A ground-state bootstrap for a spin-½ chain with XIX, XZ, ZX, ZZ and Z terms

Each site n ∈ ℤ has a spin ½, with Pauli matrices Xₙ, Yₙ, Zₙ, and

H = Σₙ [XₙXₙ₊₂ + 0.5 (XₙZₙ₊₁ + ZₙXₙ₊₁) − 1.5 ZₙZₙ₊₁ − 0.75 Zₙ].

Without a trial state, bound ⟨ZₙXₙ₊₁⟩ and the energy per site, e, in every translation-invariant ground state.

Bounds are rounded outwards (lower ones down, upper ones up). Widths and percentages come from the printed bounds.

A ground state is stationary and no local operator A can lower its energy, so ⟨[H, A]⟩ = 0 and ⟨A†[H, A]⟩ ≥ 0. Here

[H, Xₙ] = 2i(−0.75Yₙ + 0.5Xₙ₋₁Yₙ − 1.5Zₙ₋₁Yₙ + 0.5YₙXₙ₊₁ − 1.5YₙZₙ₊₁),
[H, Yₙ] = 2i(0.75Xₙ − 0.5Xₙ₋₁Xₙ + 1.5Zₙ₋₁Xₙ + 0.5Zₙ₋₁Zₙ − 0.5XₙXₙ₊₁ + 1.5XₙZₙ₊₁ + 0.5ZₙZₙ₊₁ + Xₙ₋₂Zₙ + ZₙXₙ₊₂),
[H, Zₙ] = 2i(−0.5Zₙ₋₁Yₙ − 0.5YₙZₙ₊₁ − Xₙ₋₂Yₙ − YₙXₙ₊₂).

A semidefinite program over locally translation-invariant density matrices on four spins gives only ⟨ZₙXₙ₊₁⟩ ≥ −0.708. Each line adds one equation, or the real part of one inequality, rescaled and with its strings translated to the origin. It was picked for its gain and brevity, from up to 12 violated ones tried at that step. Its value at the previous optimum and the program's new bound follow.
- A = 2X₁ − Z₁ + iY₁Z₂: ⟨6X₁ + 3Z₁ − 8X₁X₂ − 4X₁Z₂ + 8Z₁X₂ + 52Z₁Z₂ − 24X₁X₃ − 8Z₁X₃ − 20Z₁Z₃ + 8X₁Z₄⟩ ≥ 20 (was −5.66), and now ⟨ZₙXₙ₊₁⟩ ≥ −0.677.
- A = Y₁Z₂: ⟨6X₁ + 2Z₁ + 3X₁Z₂ − 2X₁X₂Z₃ − 4X₁Y₂Y₃ − 2Y₁Y₂Z₃ + 6Z₁X₂Z₃ + 4Z₁Z₂X₃ + 2Z₁Z₂Z₃ − 4Y₁Y₂X₄ + 4X₁Z₃Z₄⟩ = 0 (was 2.03), and now ⟨ZₙXₙ₊₁⟩ ≥ −0.657.
- A = X₁Y₂X₃: ⟨4X₁X₂ − 3X₁X₂X₃ + 3X₁Y₂Y₃ + 3Y₁Y₂X₃ − 4X₁X₂Z₃X₄ − 4X₁Y₂Y₃X₄ + 6X₁Y₂Y₃Z₄ − 4X₁Z₂X₃X₄ + 6Z₁Y₂Y₃X₄⟩ = 0 (was −2.09), and now ⟨ZₙXₙ₊₁⟩ ≥ −0.649.
- A = Y₁: ⟨3X₁ − 4X₁X₂ + 6X₁Z₂ + 6Z₁X₂ + 4Z₁Z₂ + 4X₁Z₃ + 4Z₁X₃⟩ = 0 (was −0.56), and now ⟨ZₙXₙ₊₁⟩ ≥ −0.644.

Starting afresh from ⟨ZₙXₙ₊₁⟩ ≤ 0.708:
- A = X₁ + Z₁ + iY₁Z₂: ⟨3X₁ − 4X₁X₂ + 16X₁Z₂ + 20Z₁X₂ − 28Z₁Z₂ + 24X₁X₃ − 8X₁Z₃ − 4Z₁X₃ + 16Z₁Z₃ + 8X₁Z₄⟩ ≤ −16 (was 14.14), and now ⟨ZₙXₙ₊₁⟩ ≤ 0.697.
- A = X₁ − X₂ − X₁X₂: ⟨6Z₁ − X₁Z₂ + 6Y₁Y₂ − 7Z₁X₂ + 18Z₁Z₂ + 6X₁Z₂Z₃ − 6Z₁Z₂X₃⟩ ≥ 0 (was −5.50), and now ⟨ZₙXₙ₊₁⟩ ≤ 0.635.
- A = Z₁Y₂: ⟨6X₁ + 2Z₁ + 3Z₁X₂ + 4X₁Z₂Z₃ − 4Y₁Y₂X₃ − 2Z₁X₂X₃ + 6Z₁X₂Z₃ − 2Z₁Y₂Y₃ + 2Z₁Z₂Z₃ + 4Z₁Z₂X₄ − 4X₁Y₃Y₄⟩ = 0 (was 3.26), and now ⟨ZₙXₙ₊₁⟩ ≤ 0.609.
- A = Y₁Z₂: ⟨6X₁ + 2Z₁ + 3X₁Z₂ − 2X₁X₂Z₃ − 4X₁Y₂Y₃ − 2Y₁Y₂Z₃ + 6Z₁X₂Z₃ + 4Z₁Z₂X₃ + 2Z₁Z₂Z₃ − 4Y₁Y₂X₄ + 4X₁Z₃Z₄⟩ = 0 (was −3.34), and now ⟨ZₙXₙ₊₁⟩ ≤ 0.584.

Starting afresh from e ≤ 2.039:
- A = Y₁ − iX₁Z₂: ⟨2X₁Z₂ + Z₁X₂ − 6Z₁Z₂ + 4X₁X₃ − X₁Z₃ + 3Z₁Z₃⟩ ≤ −3 (was 10.23), and now e ≤ 0.072.
- A = X₁Y₂ + Y₁X₂: ⟨6Z₁ − 2X₁Z₂ − 2Z₁X₂ + 6Z₁Z₂ − 4X₁X₃ − X₁Z₃ − Z₁X₃ + 6Z₁Z₃⟩ ≥ 0 (was −6.05), and now e ≤ −0.261.
- A = Z₁ + 2X₂ + 2iZ₁Y₂: ⟨3X₁ + 15X₁Z₂ + 4Y₁Y₂ + 23Z₁X₂ − 44Z₁Z₂ + 36X₁X₃ + 4X₁Z₃ − 4Z₁X₃ + 24Z₁Z₃⟩ ≤ −24 (was −12.73), and now e ≤ −0.353.

The state may be averaged over complex conjugation and over the Pauli strings that commute with H, which settles many equations. With the remaining ones that fit the window (for single strings A within it), and the inequalities of all A on k adjacent spins, the bounds are as follows. Widths are those of e, relative to the estimate |e| ≈ 2.39686 from the trial state below.

spins | k | equations | ⟨ZₙXₙ₊₁⟩ | e | width / |e| | time
3 | 1 | 1 | −0.705 to 0.696 | −2.464 to 0.081 | 106% | 0.04 s
4 | 2 | 6 | −0.416 to 0.233 | −2.461 to −0.547 | 80% | 0.1 s
5 | 3 | 28 | −0.215 to −0.114 | −2.40432 to −0.943 | 61% | 2 s
6 | 3 | 120 | −0.196 to −0.133 | −2.402 to −1.131 | 53% | 31 s

A matrix-product state of bond dimension 16 has ⟨ZₙXₙ₊₁⟩ = −0.1561 and proves e ≤ −2.39686. On five spins:

conditions | ⟨ZₙXₙ₊₁⟩
equations only | −0.571 to 0.558
equations, k = 1 | −0.564 to 0.511
equations, k = 2 | −0.370 to 0.135
equations, k = 3 | −0.215 to −0.114
e ≤ −2.39686 only | −0.202 to −0.104
equations, k = 3, e ≤ −2.39686 | −0.161 to −0.149

On five spins positivity alone gives e ≥ −2.40476, and commutators raise that to −2.40432, closing about 6% of its gap to −2.39686. Without a trial state, the best bounds are −0.196 ≤ ⟨ZₙXₙ₊₁⟩ ≤ −0.133 and −2.402 ≤ e ≤ −1.131. They come from the first table's row for six spins. The programs' certificates are not printed.